A particle in a polyiamond of 22 triangles

·· ·· ·· ▲A ▼B ·· ·· ··
▲C ▼D ▲E ▼F ▲G ·· ▲H ··
▼I ▲J ▼K ▲L ▼M ▲N ▼O ··
·· ▼P ▲Q ▼R ▲S ▼T ▲U ▼V

These equilateral triangles of side 1 are joined along their common edges. Bound the lowest eigenvalue λ₁ of the continuum −∇² with hard walls. Which corners limit the accuracy?

Bounds are rounded outwards (lower ones down, upper ones up), and the tabulated levels μ are rounded down. Gaps come from the printed bounds.

The area is 11√3/2, so Faber–Krahn gives λ₁ ≥ 1.907. Along the three lattice directions, chord lengths ℓ are at most (4, 4, 3) in F, J, K, M, N, P and T; (4, 3, 3) in E, G, L, Q, R and S; (4, 3, 2) in I. Each chord costs at least π²/ℓ², |∇ψ|² is 2/3 of the three squared derivatives' sum, and no triangle, listed or not, has a smaller Σ1/ℓ² than the first, so λ₁ ≥ (2π²/3)(1/16 + 1/16 + 1/9) ≥ 1.553.

Crouzeix–Raviart functions are linear on each triangle and match only at edge midpoints. Their lowest level μ obeys μu = 16u − 4s, where s sums u over the other edges of an edge's two triangles. By Collatz–Wielandt, the largest s/u for any positive u on the 25 inner edges bounds μ from below:

edge | u | s | s/u ≤
AB | 10 | 33 | 3.300
AF | 33 | 10 + 59 + 44 = 113 | 3.425
CD | 19 | 17 + 46 = 63 | 3.316
CI | 17 | 19 + 38 = 57 | 3.353
DE | 46 | 19 + 59 + 79 = 157 | 3.414
EF | 59 | 33 + 46 + 79 + 44 = 202 | 3.424
EK | 79 | 46 + 59 + 73 + 93 = 271 | 3.431
FG | 44 | 33 + 59 + 58 = 150 | 3.410
GM | 58 | 44 + 87 + 68 = 199 | 3.432
HO | 12 | 38 | 3.167
IJ | 38 | 17 + 73 + 40 = 130 | 3.422
JK | 73 | 79 + 38 + 40 + 93 = 250 | 3.425
JP | 40 | 38 + 73 + 25 = 136 | 3.400
KL | 93 | 79 + 73 + 87 + 79 = 318 | 3.420
LM | 87 | 58 + 93 + 79 + 68 = 298 | 3.426
LR | 79 | 93 + 87 + 44 + 47 = 271 | 3.431
MN | 68 | 58 + 87 + 38 + 50 = 233 | 3.427
NO | 38 | 12 + 68 + 50 = 130 | 3.422
NT | 50 | 68 + 38 + 37 + 28 = 171 | 3.420
PQ | 25 | 40 + 44 = 84 | 3.360
QR | 44 | 79 + 25 + 47 = 151 | 3.432
RS | 47 | 79 + 44 + 37 = 160 | 3.405
ST | 37 | 50 + 47 + 28 = 125 | 3.379
TU | 28 | 50 + 37 + 9 = 96 | 3.429
UV | 9 | 28 | 3.112

So μ ≥ 16 − 4×151/44 = 25/11, from QR. Liu's bound 1/λ₁ ≤ 1/μ + (0.1893h)² allows for what such functions miss on triangles of side h. With h = 1 it gives λ₁ ≥ 2.101. From above, take a continuous piecewise linear ψ with these values on the lattice with h = 1/2, where dots lie on the wall:

                 ·   ·   ·
               ·   1   ·
     ·   ·   ·   4   ·       ·
   ·   5   9  10   8   ·   ·   ·
 ·   5  12  16  16  10   ·   1   ·
   ·   8  16  19  17  10   4   ·
     ·   9  15  16  13   7   ·   ·   ·
       ·   7   9   9   6   3   1   ·
         ·   ·   ·   ·   ·   ·   ·

With Σψ² = 3192 and Σψψ′ = 8035 over neighbouring pairs, λ₁ ≤ 32(9576 − 8035)/(9576 + 8035) ≤ 2.801. On finer meshes, the same two methods give:

h | edges | μ | lower | upper | gap/upper | time
1/2 | 116 | 2.499 | 2.444 | 2.791 | 12% | 10 ms
1/4 | 496 | 2.567 | 2.552 | 2.667 | 4.3% | 20 ms
1/8 | 2048 | 2.592 | 2.588 | 2.628 | 1.5% | 60 ms
1/16 | 8320 | 2.60197 | 2.601 | 2.616 | 0.57% | 0.5 s (also bounding λ₂ to λ₅)

The finest mesh also proves λ₂ ≥ ρ = 5.47. For a normalized trial state u of energy Λ < ρ and a field σ with div σ = −Λu, let η² = ∫|σ − ∇u|². Lehmann–Goerisch gives 1/λ₁ ≤ 1/Λ + ρη²/(Λ²(ρ − Λ)).

degree | triangles | η² | lower | upper Λ | gap/upper | time
2 | 88 | 0.0235 | 2.580 | 2.6252 | 1.7% | 10 ms
4 | 88 | 0.0056 | 2.600 | 2.6116 | 0.44% | 20 ms
2 | 184, graded | 0.00384 | 2.6041 | 2.611522 | 0.28% | 20 ms
4 | 280, graded | 2.72×10⁻⁵ | 2.608014 | 2.60806695 | 0.0020% | 50 ms

At a corner of angle θ, ψ grows as r to the power 180°/θ. With degree 4 and no grading, the small triangles that touch singular corners hold these shares of η²:

corner shared by | angle | exponent | share
GHMNO | 300° | 3/5 | 59.0%
NOTUV | 300° | 3/5 | 24.1%
ADEF | 240° | 3/4 | 12.5%
ABFG | 240° | 3/4 | 3.8%
PQ | 120° | 3/2 | 0.1%
the other five together | – | – | 0.2%

The rest of the mesh holds 0.3%.